A moment bootstrap for the Kondo lattice model on the triangular bilayer at n = 1

Spin-½ electrons move on an infinite two-dimensional lattice with sites A and B in each cell. Each site i also has a localized spin ½, labelled i′. Each cell's bonds, with the far end's cell offset in brackets, are of two types:
  α: A–A(1,0), B–B(1,0), A–A(0,1), B–B(0,1), A–A(1,1), B–B(1,1)
  β (between the layers): A–B
Each site has seven bonds.

  H = −Σ_bonds t T_ij + Σ_sites J_K S_i·S_i′,

with T_ij = Σ_σ (c†_iσ c_jσ + h.c.), n_i = n_i↑ + n_i↓ and S_i the spin at i. Here t = 1 and J_K = 2. There is n = 1 electron per site, and e is the ground-state energy per site. Which families of operators raise the lower bound on e most?

Bounds on e are rounded outwards (lower ones down, upper ones up). Gaps and percentages come from the rounded bounds.

For any operators O_a, the matrix ⟨O_a† O_b⟩ is positive semidefinite. The expectation values (moments) of a ground state averaged over the symmetries of H obey this. So the least energy of all symmetric moments that do, and that have the given density, is a lower bound, which a sum of squares certifies. Sites are named by position, so B10 is site B of cell (1,0). The equation of motion
  [c↑(A11), H] = −[c↑(A00) + c↑(A01) + c↑(A10) + c↑(B11) + c↑(A12) + c↑(A21) + c↑(A22)] + (S(A11′)·σ c(A11))↑
suggests which O to try, with σ the Pauli matrices.

Positive density matrices on single bonds, kept throughout, give e ≥ −7.0622. At that optimum the amplitudes g = ⟨c†_i↑ c_j↑⟩ around the unprimed orbital of a site have Σg² = 7 × 0.4949² ≈ 1.714, above Pauli's limit ⟨n↑⟩(1 − ⟨n↑⟩) = 0.500 × 0.500 ≈ 0.250. Operators are taken from windows: those of radius 0 and 1, counted in bonds, around the sites A00 B00 A01 B01 A11 B11 hold 6 and 24 sites. Taking as O every c_i and c†_i in the largest window gives −3.6585. That optimum has Σg² = 6 × 0.165² + 0.164² ≈ 0.190. The orbital is empty, spin up, spin down or doubly occupied with probabilities 0.043, 0.457, 0.457 and 0.043, for which Cauchy–Schwarz allows 0.457(√0.043 + √0.043)² ≈ 0.079, so no state has these moments. Adding b_iσ = (2n_i,−σ − 1)c_iσ and S_i′ c_i gives −2.6906.

Upper bounds come from trial states. Uncorrelated sites, filled at random so as to minimize just the on-site terms, have energy −1.5. A Fermi sea among frozen local spins (hardly any net spin) gives e ≤ −2.1696. Separate strips holding 3/7 of the bonds, in matrix-product states of bond dimension 50, give e ≤ −1.9827. A gap is the distance from a lower bound to −2.1696, relative to the energy −1.5 + 2.1696 = 0.6696 gained over the uncorrelated sites.

Each round now tries every remaining family and keeps the best. One-site operators fill the window of radius 1, and the others that of radius 0, which has 9 bonds. Here a pair i, j is a bond; l is two bonds from i; ñ_i = n_i − 1. Adjoints and all spin components are included, and an index may be primed. A ground state also has ⟨[H, O]⟩ = 0, which is tried for number-conserving O of low degree whose equation needs no new moments. Each entry is the rise of the rounded lower bound, in percent of the distance 0.5210 from −2.6906 to the upper bound, and 0 stands for anything under 0.05.
family | new moments at first | round 1 | round 2
{n_i, n_i², S_i S_i′, S_i, c†_i c_j} | 185 | 0 | 0
{c_i c_i, c_i c_j} | 32 | 0 | 0
ñ_i c_j | 80 | 0 | 0
S_i c_j | 255 | 1.9 | kept
c†_i c_j c_j | 81 | 0 | 0
ñ_i ñ_j | 6 | 0 | 0
S_i b_j | 259 | 0.3 | 0.8
ñ_i c_l | 60 | 0 | 0
S_i S_l | 69 | 0 | 0
⟨[H, O]⟩ = 0 | 0 | no equations | 0
Once S_i c_j is in, the gain from S_i b_j grows from 0.3% to 0.8%.

In the ladder each row adds to those above it. The last columns are some uncertified means at one optimum. Sums and limits use their unrounded values.
added | moments | largest matrix | seconds for this solve alone | lower bound | gap | S_i·S_i′ | T_ij on α | T_ij on β | Σg² | its Cauchy–Schwarz limit
bonds only | 69 | 10 | <0.1 | −7.0622 | 731% | −0.067 | 1.980 | 1.980 | 1.714 | 0.250
c_i | 78 | 24 | <0.1 | −3.6585 | 222% | −0.675 | 0.660 | 0.655 | 0.190 | 0.079
{b_i, S_i′ c_i} | 132 | 72 | 0.2 | −2.6906 | 78% | −0.370 | 0.556 | 0.566 | 0.136 | 0.216
S_i c_j | 387 | 108 | 0.7 | −2.6808 | 76% | −0.363 | 0.559 | 0.554 | 0.136 | 0.219
S_i b_j | 742 | 144 | 3 | −2.6766 | 76% | −0.358 | 0.562 | 0.551 | 0.137 | 0.223
all the others at once | 1562 | 192 | 11 | −2.6750 | 75% | −0.366 | 0.557 | 0.546 | 0.135 | 0.221
A spin with seven neighbours has Σ_j S_i·S_j ≥ −2.25. In the row 'bonds only', the unprimed orbital of a site holds a spin with probability 0.510, which allows −1.148, yet the sum is −2.603. The later rows respect this to 0.01 on that orbital.

From the bound −2.6766 after round 2, leaving out c_i costs 1.2471; {b_i, S_i′ c_i} costs 0.7972; S_i c_j costs 0.0126; S_i b_j costs 0.0042.

The gap 0.5054 of the best bound splits among the terms of H by the difference of their uncertified means:
term | coefficient per site | mean in the bound | in the best trial state | part of the gap
S_i·S_i′ | 2 | −0.3661 | −0.0535 | 0.625
T_ij on α bonds | −3 | 0.5567 | 0.5943 | −0.113
T_ij on β bonds | −0.5 | 0.5456 | 0.5596 | −0.007

Result: −2.6750 ≤ e ≤ −2.1696, a gap of 75%.